Planar squeezing of a spin 15: bounds from sums of squares

How closely can a spin have both S_x = 14 and S_y = 0? The mean of (S_x − 14)² + 2 S_y² is that of H + 196. On the 31 states of S = 15, with [S_x, S_y] = iS_z,
H = S_x² + 2 S_y² − 28 S_x.
Bound the lowest eigenvalue E.

Bounds are rounded outwards (lower ones down, upper ones up). Gaps and percentages come from the printed numbers, unless stated otherwise.

A coherent state along the unit vector n has ⟨S_x²⟩ = 217.5 n_x² + 7.5, so ⟨H⟩ = 217.5 n_x² + 435 n_y² − 420 n_x + 22.5. At n = (√0.9324, 0, 0.26), E ≤ −180.2. At the unrounded minimum the curvatures of ⟨H⟩/S are 1.966 and 58.00, so harmonic fluctuations would lower its −180.26 by (√58.00 − √1.966)²/4, to −189.91 (uncertified). With m the projection on the unrounded best n, the states m = 14 and 13 lie 30.0 and 59.8 above m = 15, and |⟨15|H|13⟩| ≈ 20.1. Mixing m ≥ 13 gives E ≤ −186.42, m ≥ 11 gives E ≤ −188.39, m ≥ 7 gives E ≤ −190.02 and m ≥ −1 gives E ≤ −190.67.

Berezin–Lieb. H is an integral over coherent-state projectors, which resolve the identity, of a function found by S_x → 16 n_x and S_x² → 16·16.5 n_x² − 8. So E is at least that function's minimum on the sphere. The function is 264 n_x² + 528 n_y² − 448 n_x − 24. Completing squares, E ≥ −24 − 224²/264 ≥ −214.1.

Real squares. No multiple of the Casimir S_x² + S_y² + S_z² = 240 is needed. Completing each square, E ≥ 0 − 14² ≥ −196.0. Equality would need the sharp values S_x = 14 and S_y = 0, against ΔS_y ΔS_z ≥ |⟨S_x⟩|/2 = 7.

Complex squares are positive too, and bring in the commutators:
A = 1.02 S_x − 13.9, A†A = 1.0404 S_x² − 28.356 S_x + 193.21,
B = 0.02 S_z − 0.2 iS_y, B†B = 0.04 S_y² + 0.0004 S_z² − 0.004 S_x.
With 0.02 times the Casimir,
H + 4.8 = 1.02 S_x² + 2.02 S_y² + 0.02 S_z² − 28 S_x = A†A/1.02 + B†B/0.02 + r S_y² − 13.9²/1.02,
where r = 2.02 − 0.2²/0.02 ≈ 0.020 > 0. So E ≥ −4.8 − 13.9²/1.02 ≥ −194.23.

Diagonalization gives E ≤ −190.6730, which is about 10.4 below the best coherent state's −180.26. Gaps are shares of that 10.4. The ground state's unrounded moments give ⟨A†A/1.02⟩ ≈ 2.4, ⟨B†B/0.02⟩ ≈ 1.1 and ⟨r S_y²⟩ ≈ 0.033. The harmonic estimate is too high by 7.3%. The best sums of squares of polynomials of degree d in the spin give these bounds, beside the (uncertified) moments of their dual solutions. Each row has its own certificate, which isn't printed, so d = 1 can beat the rounded squares above.
d | operators | E ≥ | gap | ⟨S_x²⟩ | ⟨S_y²⟩ | ⟨S_z²⟩ | ⟨S_x⟩ | time
1 | 4 | −194.1500 | 33% | 182.16 | 0.80 | 57.04 | 13.50 | 30 ms
2 | 9 | −190.6872 | 0.14% | 205.39 | 1.66 | 32.95 | 14.26 | 60 ms
3 | 16 | −190.6731 | 0.00096% | 205.62 | 1.67 | 32.72 | 14.27 | 0.2 s
exact | – | −190.6731 | – | 205.62 | 1.67 | 32.71 | 14.27 | –

For other spins, with the linear terms multiplied by S/15, the energy, that scale and each method's gap are below. The row S = 15 uses the figures above, and the others unrounded ones.
S | E ≤ | scale | Berezin–Lieb | real squares | d = 1 | d = 2
7/2 | −8.7 | 1.68 | 450% | 112% | 68% | 0.026%
15/2 | −45.7 | 4.53 | 293% | 71% | 43% | 0.071%
15 | −190.6 | 10.4 | 225% | 51% | 33% | 0.14%
30 | −774.6 | 22.4 | 194% | 42% | 31% | 0.28%
60 | −3117.0 | 44.7 | 190% | 42% | 36% | 1.2%